Bose–Hubbard model on the square lattice at fixed chemical potential: moment bootstrap

Each site of the infinite square lattice holds any number of bosons, n = b†b. A site has 4 neighbours.
H = −Σ_⟨ij⟩ (b_i†b_j + h.c.) + 8 Σ n_i(n_i − 1) − 15 Σ n_i.
Bound e, the lowest energy per site over all particle numbers.

Bounds and proved ranges are rounded outwards (lower ends down, upper ends up). Gaps come from the rounded bounds.

For a first lower bound, dropping (b_i − b_j)†(b_i − b_j) ≥ 0 from every bond leaves 8n(n − 1) − 19n on each site. For n = 0, 1, 2, … this convex function starts 0, −19, −22, −9, 20, so e ≥ −22.

Trial states give the upper bounds −17.554 from a mean-field product with ⟨n⟩ = 1.56 and |⟨b⟩| = 1.01; −17.646 from a product of clusters of 4 sites.

The bootstrap works with the moments of a large periodic lattice's ground state, which stays a ground state when averaged over the space group, complex conjugation and the global phase. Let 1 be a neighbour of site 0, and average over the choices. Then
e = −15⟨n⟩ + 8⟨b†²b²⟩ − 4⟨b₀†b₁⟩.
Minimizing this under constraints that the ground state obeys gives a lower bound. For any operators O, the matrix ⟨O†O′⟩ is positive (positivity), and ⟨[H, O]⟩ = 0 (stationarity). As no O can lower the energy, the matrix G(O, O′) = ½⟨O†[H, O′] + O′†[H, O]⟩ is positive too (stability). For example,
G(b, b) = 15⟨n⟩ − 16⟨b†²b²⟩ + 4⟨b₀†b₁⟩
G(b†, b†) = −15 + 17⟨n⟩ + 16⟨b†²b²⟩ − 4⟨b₀†b₁⟩
G(n, n) = 4⟨b₀†b₁⟩
G(b², b²) = 14⟨b†²b²⟩ − 32⟨b†³b³⟩ + 8⟨b₀†²b₀b₁⟩
G(b†b², b†b²) = −⟨b†²b²⟩ − 33⟨b†³b³⟩ − 16⟨b†⁴b⁴⟩ + 8⟨b₀†²b₀b₁⟩ + 4⟨b₀†³b₀²b₁⟩
G(b†², b†²) = −28 + 136⟨n⟩ + 178⟨b†²b²⟩ + 32⟨b†³b³⟩ − 16⟨b₀†b₁⟩ − 8⟨b₀†²b₀b₁⟩
G(b, b†b²) = −⟨b†²b²⟩ − 16⟨b†³b³⟩ + 4⟨b₀†²b₀b₁⟩

The first rung is positivity for the operators 1, b₀², b₀³, and b, b† and n on site 0 and its 4 neighbours. Later rungs add stationarity and stability, which grow with the moments in use, and these groups of operators with their adjoints (not counting any that the first rung has):
hops (8 operators): b_i†b_j, n_j on bonds at site 0
far (40 operators): b within three steps
two-step (28 operators): b_i†b_k for two-step paths that contain site 0
cubics (42 operators): b_i, n_i b_i, n_i b_j, b_i†b_j² on the hops' bonds
pairs (17 operators): b_i², b_i b_j there
quartics (25 operators): b_i†²b_i², b_i†²b_i b_j, n_i n_j there
integers: ⟨O†(n₀ − m)(n₀ − m − 1)O′⟩ is positive, for m = 0…3 and O of degree 2 or less
Each dual certificate is checked in interval arithmetic. Its residual is controlled by a priori bounds ⟨b†ᵏbᵏ⟩ ≤ 2.2, 2.6, 2.1, 0.96, … for k = 1, 2, …, which follow from G(bᵏ, bᵏ) ≥ 0.

Each row keeps the earlier constraints. Where there was a choice, the first column shows the gap that each candidate would leave, and the best was taken. Gaps to −17.646 are relative to the size of the best trial state's hopping energy, which is 4.17.
gap if added | added | moments | largest matrix | e ≥ | gap | seconds (other candidates excluded)
– | first rung | 9 | 6 | −22.782 | 123% | 0.03
– | stationarity and stability | 14 | 6 | −22.782 | 123% | 0.02
hops 31%, far 123%, two-step 73%, cubics 46%, pairs 123%, quartics 76%, integers 104% | hops | 51 | 14 | −18.920 | 31% | 0.06
far 31%, two-step 25%, cubics 26%, pairs 27%, quartics 17%, integers 31% | quartics | 124 | 39 | −18.371 | 17% | 0.1
far 17%, two-step 14%*, cubics 17%, pairs 17%, integers 15% | two-step | 254 | 67 | −18.212 | 14%* | 0.5
far 13%, cubics 13%, pairs 14%, integers 12% | integers | 272 | 67 | −18.141 | 12% | 0.5
far 12%, cubics 11%, pairs 12% | cubics | 389 | 67 | −18.100 | 11% | 0.8
far 9.3%, pairs 11% | far | 592 | 67 | −18.033 | 9.3% | 3
– | pairs | 592 | 67 | −18.032 | 9.3% | 2
The last rung has 66 stationarity equations. Its gap is 25% without stability, 15% without quartics, 13% without hops, 12% without cubics, 11% without integers, 11% without two-step, 11% without far, 9.5% without stationarity and still 9.3% without pairs. An asterisk means that the solver stalled short of the optimum, and the entry is the best that was certified with those constraints or some of them.

Some optimal moments of the first and last rungs follow. They are uncertified, and quantities at an optimum use their unrounded values. Extremizing a moment on the last rung, with the energy held below the best trial state's, proves a range for it. A dash marks a first-rung moment that isn't in e.
moment | first rung | last rung | proved range
⟨n⟩ | 1.69 | 1.58 | 1.39 to 1.74
⟨b†²b²⟩ | 1.16 | 1.25 | 0.86 to 1.61
⟨b₀†b₁⟩ | 1.69 | 1.10 | 0.87 to 1.21
⟨n₀n₁⟩ | – | 2.43 | 1.88 to 2.96
⟨b†³b³⟩ | – | 0.23 | 0.09 to 0.38
At the last optimum, G(b, b†b²)² ≤ G(b, b) G(b†b², b†b²) reads 0.120² ≤ 7.99 × 2.42. The density is strictly between 1 and 2, which excludes a Mott insulator of integer filling. In all, −18.032 ≤ e ≤ −17.646. Fitted to the last rung's moments, the operator A ≈ b₀ + 1.63n₀b₀ − 0.81 Σ_j b_j + 0.29n₀ Σ_j b_j − 0.29 Σ_j n_j b_j has ⟨A†A⟩ = 0.040 before rounding, against 1.6 for its first term alone, so its square is a nearly tight constraint.

With stationarity, stability, hops, quartics and two-step added, at other chemical potentials:
coefficient of Σ n | e ≥ | trial state's e | ⟨n⟩
−7 | −7.89 | −7.45 | 0.84 to 1.21
−11 | −12.44 | −12.00 | 1.03 to 1.49
−19 | −25.14 | −24.45 | 1.56 to 2.03
−23 | −32.98 | −32.29 | 1.82 to 2.28